A donor near a hard surface in a strong magnetic field

A unit charge sits at the origin, and the electron is kept to 0.5 < z by a hard wall, with no image forces. In effective atomic units the nonrelativistic electron has H = ½(p + A)² − 50 − 1/r, with A = 50(−y, x, 0), so B = 100, and the lowest Landau level is at 0. In the 3D continuum, enclose E, the second level with L_z = 0.

Bounds, including those on constants and percentages, are rounded outwards (lower ones down, upper ones up), as are the least and greatest depths. Gaps and percentages come from the printed numbers.

Since 1/r ≤ 1/z, one-dimensional hydrogen gives E ≥ −1/8.

The Landau level n costs 100n. Let Vₙ(z) be the attraction's element between levels 0 and n. A unit charge at the origin has V₀ = √50·g, with ζ = √50·|z| and g = √π exp(ζ²) erfc ζ. That peaks at √(50π) ≤ 12.54, where (Vₙ/V₀)² = 1/4, 9/64 and 25/256 for n = 1, 2, 3, and falls as 1/|z| − 0.01/|z|³. On n ≥ 1, a computed matrix norm gives 1/r ≤ 1.61n√B, so the attraction uses at most 1.61/√100 ≤ 0.17 of those levels' cost. Completing the square on them puts E between the second levels of the 1D wells V₀ and
  W = V₀ + Y/0.83,  Y = Σ Vₙχₙ over all n ≥ 1.
Freezing z gives χₙ = Vₙ/(100n), and Schur's test allows the smoothed χₙ = (100n + ½p_z²)⁻¹Vₙ, taken on the whole line. The table's Y is summed from unrounded Vₙ.
z | axial attraction | V₀ | V₁ | V₂ | frozen Y | smoothed Y
0.5 | 2.00 | 1.93 | 0.0651 | 0.0059 | 4.2e-5 | 5.6e-5
0.525 | 1.90 | 1.84 | 0.0572 | 0.0048 | 3.3e-5 | 4.2e-5
0.55 | 1.82 | 1.76 | 0.0505 | 0.0039 | 2.6e-5 | 3.2e-5
0.6 | 1.67 | 1.62 | 0.0399 | 0.0027 | 1.6e-5 | 1.9e-5
0.7 | 1.43 | 1.40 | 0.0260 | 0.0014 | 6.8e-6 | 7.8e-6
1 | 1.00 | 0.990 | 0.00944 | 2.6e-4 | 8.9e-7 | 9.5e-7
2.5 | 0.400 | 0.399 | 6.34e-4 | 3.0e-6 | 4.0e-9 | 4.1e-9

The nodes of u″ = −q²u, q² = 2(depth + ε), count the levels below ε. Take ε = −0.1063 with the frozen W's greatest depth in each step, and ε = −0.0677 with V₀'s least. Start from u(0.5) = 0, and carry q and u′/u unrounded.
z | greatest | q | final u′/u | least | q | final u′/u
0.5 to 1 | 1.93 | 1.91 | 1.35 | 0.988 | 1.36 | 1.68
1 to 1.3 | 0.992 | 1.33 | 0.553 | 0.764 | 1.18 | 0.817
1.3 to 1.7 | 0.767 | 1.15 | −0.0131 | 0.584 | 1.02 | 0.282
1.7 to 2 | 0.587 | 0.981 | −0.311 | 0.497 | 0.927 | 0.0160
2 to 2.5 | 0.5 | 0.887 | −0.880 | 0.399 | 0.814 | −0.332
2.5 to 3 | 0.401 | 0.768 | −2.22 | 0.332 | 0.727 | −0.737
3 to 5 | 0.334 | 0.675 | 0.384 (after a node) | 0.199 | 0.512 | 1.16 (after a node)
5 to 6.3 | 0.201 | 0.435 | 0.0687 | 0.158 | 0.425 | 0.334
6.3 to 7.2 | 0.16 | 0.328 | −0.0290 | 0.138 | 0.375 | 0.154
7.2 to 8 | 0.14 | 0.260 | −0.0857 | 0.124 | 0.336 | 0.0550
8 to 9.1 | 0.126 | 0.198 | −0.144 | 0.109 | 0.287 | −0.0367
9.1 to 10.1 | 0.111 | 0.0970 | −0.179 | 0.0987 | 0.249 | −0.104
10.1 to 12 | 0.0991 | 0.120i | −0.228 | 0.0832 | 0.176 | −0.208
12 to 14 | 0.0836 | 0.213i | −0.249 | 0.0712 | 0.0837 | −0.382
Beyond 14 the depths 0.0715 and 0 add a node if u′/u < −0.264 and −0.368. With 1 and 2 nodes, −0.1063 ≤ E ≤ −0.0677.

With fine steps, and χ₁ to χ_N smoothed and used in the trial f(z)(|0⟩ + Σχₙ|n⟩):
N | lower | upper | gap/binding | seconds
0 | −0.083956 | −0.083944 | 0.014% | 0.09
1 | −0.083956 | −0.083944 | 0.014% | 0.1
Relative gaps use the electron's binding energy at the best upper bound, 0.083944. The adiabatic approximation, which keeps V₀ alone, has its level between −0.083956 and −0.083944. So the fine steps account for a gap of at most 0.015%, and that approximation misses at most 0.015% of the binding. The binding energy is overstated 1.49 times by 1/r ≤ 1/z.

The adiabatic state has ⟨V₀⟩ ≈ 0.148, ⟨z⟩ ≈ 9.0 and √⟨z²⟩ ≈ 9.59 (uncertified), and rms distance from the axis √(2/100) ≈ 0.141.

Varying B:
B | lower | upper
100 | −0.083956 | −0.083944
300 | −0.084092 | −0.084079
700 | −0.084131 | −0.084118
1500 | −0.084147 | −0.084134
3000 | −0.084154 | −0.084141